The best order of 8 unequal ions on a ring

8 classical particles move on a circle of radius 1: 2 of kind A (charge q = 3), 5 of kind B (charge q = 4) and 1 of kind C (charge q = 6). A pair at chord distance r adds qq′/r. Find the order in the ground state, and enclose its energy E₀.

Bounds, including the cost of other orders, are rounded outwards (lower ones down, upper ones up), and the closest rival's energy down and its slack up. Percentages come from the printed bounds.

Clusters first. Each pair is best off diametrically opposite, which gives AA 1 × 4.5, AB 10 × 6, AC 2 × 9, BB 10 × 8, BC 5 × 12. So E₀ ≥ 222.5. The sum of a triple's three such pair energies has the minimum (certified as below) AAB 19.019 (×5), AAC 25.733 (×1), ABB 23.051 (×20), ABC 30.938 (×10), BBB 27.713 (×10), BBC 36.823 (×10). Each pair lies in 6 triples, and dividing the total by 6 gives E₀ ≥ 256.09. The 70 clusters of 4, divided by 15, give 282.54. The 56 clusters of 5, divided by 20, give 304.42.

In a fixed cyclic order a pair's angle θ stays between 0 and 2π, and with r = 2 sin(θ/2) its energy has a second derivative of at least (1/8)qq′. Under shifts δ with Σqδ = 0, the pairs' Taylor terms ½ × (1/8)qq′(δ − δ′)² add up to 2Σqδ², as Σq = 32. So trial angles with net torques G (per radian) bound their whole order by E ≥ E_trial − Σ (1/8)G²/q. Take ABBBBBAC at 0, 41.4, 86.6, 131.9, 177.1, 222.3, 263.7, 311.9 degrees. For each later particle, a row gives the distance, the pair energy and the torque on that particle, each calculated from the angles.
A₁ | 0.707, 16.97433, 22.461 | 1.372, 8.74867, 4.642 | 1.826, 6.57037, 1.466 | 1.999, 6.00192, 0.076 | 1.865, 6.43336, −1.244 | 1.49, 6.04113, −2.705 | 0.815, 22.08406, −24.743
B₂ | 0.769, 20.81732, 25.005 | 1.42, 11.26466, 5.583 | 1.852, 8.63744, 1.758 | 2, 8.00025, −0.031 | 1.865, 6.43336, −1.244 | 1.408, 17.0451, −8.597
B₃ | 0.77, 20.77378, 24.892 | 1.42, 11.26466, 5.583 | 1.852, 8.63744, 1.758 | 1.999, 6.00192, 0.076 | 1.846, 13.00285, −2.713
B₄ | 0.769, 20.81732, 25.005 | 1.419, 11.27442, 5.598 | 1.826, 6.57294, 1.47 | 2, 12, 0
B₅ | 0.769, 20.81732, 25.005 | 1.372, 8.74867, 4.642 | 1.846, 12.99812, 2.705
B₆ | 0.707, 16.97433, 22.461 | 1.409, 17.03011, 8.575
A₇ | 0.817, 22.04097, 24.637
particle | G | slack
A₁ | 0.047 | 9.2×10⁻⁵
B₂ | −0.013 | 5.3×10⁻⁶
B₃ | 0.051 | 8.1×10⁻⁵
B₄ | −0.132 | 0.00054
B₅ | 0.07 | 0.00015
B₆ | 0.05 | 7.8×10⁻⁵
A₇ | 0.063 | 0.00017
C₈ | −0.136 | 0.00039
The rows' pair energies sum to 72.85384 + 72.19813 + 59.68065 + 50.66468 + 42.56411 + 34.00444 + 22.04097. The minimum for ABBBBBAC is therefore in [354.0053, 354.0069].

trial for ABBBBBAC | lower | upper | gap/E₀
equal spacing | 347.6 | 354.6 | 2.0%
equilibrium rounded to 5° | 349.7 | 354.4 | 1.3%
equilibrium rounded to 1° | 353.81 | 354.03 | 0.062%
equilibrium rounded to 0.1° | 354.0053 | 354.0069 | 0.00045%
Measured from the final upper bound, the cluster bounds leave 37%, 28%, 20% and 14%.

The closest rival, ABBBBABC, taken at 0, 41.4, 86.6, 131.8, 176.9, 217.9, 259.2, 311.8, has the torques 0.021, 0.02, −0.015, 0.044, 0.016, 0.057, −0.076, −0.067, so it can't go below its energy less its slack, 354.0814 − 0.0006 = 354.0808. Certifying all 12 orders (up to rotation and reflection) at their equilibria, in interval arithmetic, took 0.01 s.
rank | order | spacings, each to the nearest degree | E, at least
1 | ABBBBBAC | 41, 45, 45, 45, 45, 41, 48, 48 | 354.00672
2 | ABBBBABC | 41, 45, 45, 45, 41, 41, 53, 48 | 354.0813
3 | ABBBABBC | 41, 45, 45, 41, 41, 45, 53, 48 | 354.0966
4 | ABBABBBC | 41, 45, 41, 41, 45, 46, 53, 48 | 354.1015
5 | ABABBBBC | 41, 41, 41, 45, 45, 46, 53, 48 | 354.1039
6 | AABBBBBC | 37, 41, 45, 45, 45, 46, 53, 48 | 354.126
7 | ABBBABCB | 41, 45, 45, 41, 41, 53, 53, 41 | 354.159
8 | ABBABBCB | 41, 45, 41, 41, 45, 53, 53, 41 | 354.177
9 | ABABBBCB | 41, 41, 41, 45, 46, 53, 53, 41 | 354.187
10 | ABABBCBB | 41, 41, 41, 45, 53, 53, 45, 41 | 354.200
11 | AABBBBCB | 37, 41, 45, 45, 46, 53, 53, 41 | 354.227
12 | AABBBCBB | 37, 41, 45, 46, 53, 53, 45, 41 | 354.248
The first equilibrium's energy is at most 354.00673. So 354.00672 ≤ E₀ ≤ 354.00673, and the ground state is ABBBBBAC. Any inequivalent order costs at least 0.074 more, about 0.021% of E₀.